Adsorbed layer on the honeycomb lattice, with V₁, V₃, V₄ and V₅

The infinite honeycomb lattice consists of the integer points (x, y) with x − y not divisible by 3, with metric R² = x² + xy + y². Each site has an occupation n = 0 or 1, and H = Σ V nᵢnⱼ, counting each pair once, with couplings labelled by symmetry class. The particles model adatoms on the threefold hollows of a close-packed layer, ignoring any lower symmetry of the substrate.

class | R² | example | pairs per site
1 | 1 | (1,0) to (0,1) | 3/2
3 | 4 | (−1,0) to (1,0) | 3/2
4 | 7 | (−2,0) to (0,1) | 3
5 | 9 | (−2,0) to (1,0) | 3

Bound the least energy per site E₀ at each coverage θ from 0 to 1/2, for (V₁, V₃, V₄, V₅) = (−10, −3, 4, 9) and (8, −2, 1, 1).

With spatial averages θ = ⟨n⟩ and P = ⟨nᵢnⱼ⟩, the energy per site is E = (3/2)V₁P₁ + (3/2)V₃P₃ + 3V₄P₄ + 3V₅P₅. An inequality that holds in every state of a small cluster can be averaged over all the cluster's symmetry images. That makes it a linear constraint on these moments in any configuration, periodic or not. Below, a, b, c, … are the values on a cluster's sites, in order, and brackets give the classes of their pairs. Coexisting domains of two structures attain the chord between their points (θ, E). Kanamori's method proves a chord to be E₀ by writing E minus the chord as a sum of nonnegative terms.

For (−10, −3, 4, 9), E = −15P₁ − (9/2)P₃ + 12P₄ + 27P₅. A search of periodic cells suggests these structures, with moments (θ, P₁, P₃, P₄, P₅):
I: the empty lattice; (0, 0, 0, 0, 0); E = 0
II: particles only at (0,−1), (1,−1), (−1,0), (1,0), (−1,1), (0,1), with periods (3,3), (−3,6) (18-site 3×3 cell); (1/3, 2/9, 1/9, 0, 0); E = −23/6
III: vacancies only at (0,−1), (1,−1), (−1,0), (1,0), (−1,1), (0,1), with periods (3,3), (−3,6) (18-site 3×3 cell); (2/3, 5/9, 4/9, 1/3, 1/3); E = 8/3

On the straight row a (−1,0), b (1,0), c (2,0) [bc in class 1; ab in 3; ac in 5], the integer N = a−b+c has ⟨N⟩ = θ and ⟨N²⟩ = 3θ − 2P₁ − 2P₃ + 2P₅, so N(N−1) ≥ 0 gives L₁ = θ − P₁ − P₃ + P₅ ≥ 0.
On the 4-site cluster a (0,−1), b (1,0), c (2,0), d (0,1) [bc, bd in 1; ab, cd in a further class 2, with R² = 3; ad in 3; ac in 4], N = a−b+c+d has ⟨N⟩ = 2θ and ⟨N²⟩ = 4θ − 4P₁ + 2P₃ + 2P₄, so N(N−1) ≥ 0 gives L₂ = θ − 2P₁ + P₃ + P₄ ≥ 0.
Chord I–II is exact, as E + (23/2)θ = 8L₁ + (7/2)L₂ + (17/2)P₄ + 19P₅ ≥ 0.
On (0,1), (3,1), (0,4) [all pairs in class 5], (a+b+c−1)(a+b+c−2) ≥ 0 gives L₃ = 1 − 3θ + 3P₅ ≥ 0.
On a (1,0), b (2,0), c (−1,1), d (0,2), e (1,2) [ab, de in 1; ac, ad, be, cd in 2; ae, bd in 3; bc, ce in 4], N = b+c+e−a−d has ⟨N⟩ = θ and ⟨N²⟩ = 5θ − 4P₁ − 4P₃ + 4P₄, so N(N−1) ≥ 0 gives L₄ = θ − P₁ − P₃ + P₄ ≥ 0.
On a (0,−1), b (1,−1), c (−1,0), d (1,0), e (2,0), f (0,2), add these lines, whose means follow the arrows:
  2d − (c + e + f) → −θ
  −(ab + bd + de) → −3P₁
  ef − cd → 0, in class 3
  ae + bf + cf → 3P₄
  ce → P₅
  bc − df → 0, in class 2
Over 2⁶ states the least sum is −1, so L₅ = 1 − θ − 3P₁ + 3P₄ + P₅ ≥ 0.
Chord II–III is exact, as E − ((39/2)θ − 31/3) = 3L₁ + (41/6)L₃ + (3/2)L₄ + (7/2)L₅ ≥ 0.

So at chemical potential μ the ground state has θ = 1/3 for −23/2 < μ < 39/2. A linear program at fixed θ also bounds E₀, starting from the range that the one-site moment leaves each term alone (Fréchet's inequalities). The table gives its bound at the θ of II as larger clusters are admitted, and the gap there, relative to the 6 by which II beats a random arrangement with the same θ, which has E = 13/6.

θ | 1/3 | gap
each term alone (Fréchet) | −13/2 | 44%
plus L on ≤ 3 sites | −5 | 19%
plus L on ≤ 4 sites | −23/6 | 0
plus L on ≤ 5 sites | −23/6 | 0
plus L on ≤ 6 sites | −23/6 | 0

For (8, −2, 1, 1), E = 12P₁ − 3P₃ + 3P₄ + 3P₅. The candidates are:
I: θ = 0, E = 0
IV: particles only at (0,1), (2,1), with periods (2,2), (−2,4) (8-site 2×2 cell); (1/4, 0, 1/4, 0, 0); E = −3/4
V: particles only at (0,−1), (5,0), (0,1), (2,1), (1,3), (1,5), with periods (3,3), (−3,6) (18-site 3×3 cell); (1/3, 0, 2/9, 1/9, 0); E = −1/3
VI: particles only at (2,−2), (0,−1), (−2,0), (2,0), (4,0), (0,1), (5,1), (−2,2), (1,2), (3,2), (−1,3), (0,4), with periods (4,4), (−4,8) (32-site 4×4 cell); (3/8, 0, 3/16, 1/8, 1/16); E = 0
VII: particles only at (1,−3), (2,−2), (0,−1), (−2,0), (2,0), (4,0), (8,0), (−6,1), (0,1), (5,1), (−2,2), (1,2), (3,2), (−1,3), (4,3), (−3,4), (0,4), (2,4), (1,6), (1,8), with periods (5,5), (−5,10) (50-site 5×5 cell); (2/5, 0, 4/25, 3/25, 3/25); E = 6/25
VIII: particles only at (1,−7), (0,−4), (4,−4), (1,−3), (−1,−2), (2,−2), (0,−1), (−7,0), (−2,0), (2,0), (4,0), (8,0), (−4,1), (0,1), (5,1), (9,1), (−2,2), (1,2), (3,2), (−4,3), (−1,3), (4,3), (−3,4), (0,4), (2,4), (−2,5), (3,5), (1,6), (0,8), (0,10), with periods (6,6), (−6,12) (72-site 6×6 cell); (5/12, 0, 5/36, 1/9, 1/6); E = 5/12
IX: particles only at (2,−5), (0,−4), (3,−4), (1,−3), (4,−3), (−1,−2), (2,−2), (−3,−1), (0,−1), (4,−1), (6,−1), (−5,0), (−2,0), (2,0), (7,0), (11,0), (−9,1), (−4,1), (0,1), (3,1), (5,1), (8,1), (−8,2), (−2,2), (1,2), (6,2), (−4,3), (−1,3), (2,3), (4,3), (−3,4), (0,4), (5,4), (−5,5), (−2,5), (1,5), (3,5), (−4,6), (−1,6), (0,7), (1,9), (1,11), with periods (7,7), (−7,14) (98-site 7×7 cell); (3/7, 0, 6/49, 5/49, 10/49); E = 27/49
X: particles only where x − y ≡ 1 mod 3 (2-site cell); (1/2, 0, 0, 0, 1/2); E = 3/2

Chord I–IV is exact, as E + 3θ = 3L₁ + 15P₁ + 3P₄ ≥ 0.
On a (1,0), b (0,1), c (2,1), d (3,1), e (0,2), add:
  2c − 2(a + b + d + e) → −6θ
  3(ab + be) → 6P₁
  −2bc → −2P₃
  2(ad + de) → 4P₄
  2bd → 2P₅
  2ae − (ac + ce) → 0, in class 2
Over 2⁵ states the least sum is −2, so L₆ = 1 − 3θ + 3P₁ − P₃ + 2P₄ + P₅ ≥ 0.
On a (0,−1), b (1,−1), c (3,−1), d (1,0), e (2,0), f (−1,1), g (0,1), k (2,1), l (0,2) [ab, bd, ce, de, dg, ek, fg, gl in 1; ad, af, be, bg, cd, ck, df, dk, dl, eg, fl, kl in 2; ag, bc, bf, el, gk in 3; ae, bk, bl, cg, ef in 4; ac, al, cl, fk in 5; ak, cf in a further class 6, with R² = 12], N = a+b+c+d+2e−f−g+k−l has ⟨N⟩ = 4θ and ⟨N²⟩ = 12θ + 18P₁ − 8P₃ − 2P₄ − 4P₅, so (N−1)(N−2) ≥ 0 gives L₇ = 1 + 9P₁ − 4P₃ − P₄ − 2P₅ ≥ 0.
Chord IV–V is exact, as E − (5θ − 2) = (5/3)L₆ + (1/3)L₇ + 4P₁ + 2P₅ ≥ 0.
On a (0,1), b (3,1), c (0,2), d (0,4) [ac in 1; cd in 3; bc in 4; ab, ad, bd in 5], N = a+b+c+d has ⟨N⟩ = 4θ and ⟨N²⟩ = 4θ + 2P₁ + 2P₃ + 2P₄ + 6P₅, so (N−1)(N−2) ≥ 0 gives L₈ = 1 − 4θ + P₁ + P₃ + P₄ + 3P₅ ≥ 0.
Chord V–VI is exact, as E − (8θ − 3) = (4/3)L₆ + (2/3)L₇ + L₈ + P₁ ≥ 0.
On a cluster of 13 sites, optimized weights (not listed), checked on all 2¹³ states, give L₉ = 4 − 14θ + 6P₁ + P₃ + 5P₄ + 7P₅ ≥ 0.
Chord VI–VII is exact, as E − ((48/5)θ − 18/5) = (2/5)L₆ + (4/5)L₇ + (3/5)L₉ ≥ 0.
On a (2,−3), b (0,−2), c (2,−2), d (0,−1), e (1,−1), f (3,−1), g (4,−1), k (1,0), l (2,0), m (−1,1), o (0,1), p (2,1), r (3,1), s (−2,2), t (0,2), u (−1,3), add:
  −2(a + b + g + r + s + u) − 3(c + d + f + m + p + t) − 8(e + k + l + o) → −62θ
  2(ac + bd + ce + de + ek + fg + fl + kl + ko + lp + mo + ms + ot + pr + tu) → 30P₁
  cl + do + ef + em + lt + op − (ad + bc + fr + gp + mu + st) → 0, in class 3
  af + ak + bk + bm + cg + co + dl + ds + ep + et + fo + gk + kr + ks + ku + lm + pu + rt → 18P₄
  3(cm + cp + df + dt + ft + mp) + al + bo + eg + es + lu + or → 24P₅
  2(el + eo + lo) + ae + be + ck + dk + fk + gl + km + kp + kt + lr + os + ou − 2(ab + cd + cf + dm + fp + gr + mt + pt + su) → 0, in class 2
  2(ag + bs + ru) − 2(ct + dp + fm) → 0, in class 6
Over 2¹⁶ states the least sum is −20, so L₁₀ = 10 − 31θ + 15P₁ + 9P₄ + 12P₅ ≥ 0.
Chord VII–VIII is not proved: E − ((53/5)θ − 523/130) = (47/130)L₆ + (47/65)L₇ + (33/130)L₉ + (5/26)L₁₀ ≥ 0 falls 3/130 short.
Chord VIII–IX is not proved: E − ((79/7)θ − 785/182) = (61/182)L₆ + (61/91)L₇ + (3/182)L₉ + (59/182)L₁₀ ≥ 0 falls 5/182 short, at moments (11/26, 0, 7/52, 3/26, 9/52) for which no structure was found.
On (−2,0), (1,0), (0,1) [bc in 1; ac in 4; ab in 5], (a+b+c−1)(a+b+c−2) ≥ 0 gives L₁₁ = 1 − 3θ + P₁ + P₄ + P₅ ≥ 0.
On a (0,2), b (2,0), c (1,0), d (0,1) [bc, cd, da in 1; ab in 3], one of a = b, b ≠ c, c ≠ d, d ≠ a must fail. Their failure rates obey (2θ − 2P₃) + 3(1 − 2θ + 2P₁) ≥ 1, or L₁₂ = 1 − 2θ + 3P₁ − P₃ ≥ 0.
Chord IX–X is not proved: E − ((93/7)θ − 402/77) = (36/77)L₆ + (12/77)L₁₀ + (51/77)L₁₁ + (195/77)L₁₂ ≥ 0 falls 6/77 short, at moments (5/11, 0, 1/11, 1/11, 3/11) for which no structure was found.
So θ = 1/4 for −3 < μ < 5, θ = 1/3 for 5 < μ < 8 and θ = 3/8 for 8 < μ < 48/5. This leaves out the structures next to an unproved chord. At θ = 1/2 the linear program's bound, with Fréchet's inequalities always kept, drops from 3/2 to 7/5 without L₁₁ and 11/8 without L₁₂. No other single L matters there.

The searches whose results were kept took 3 s.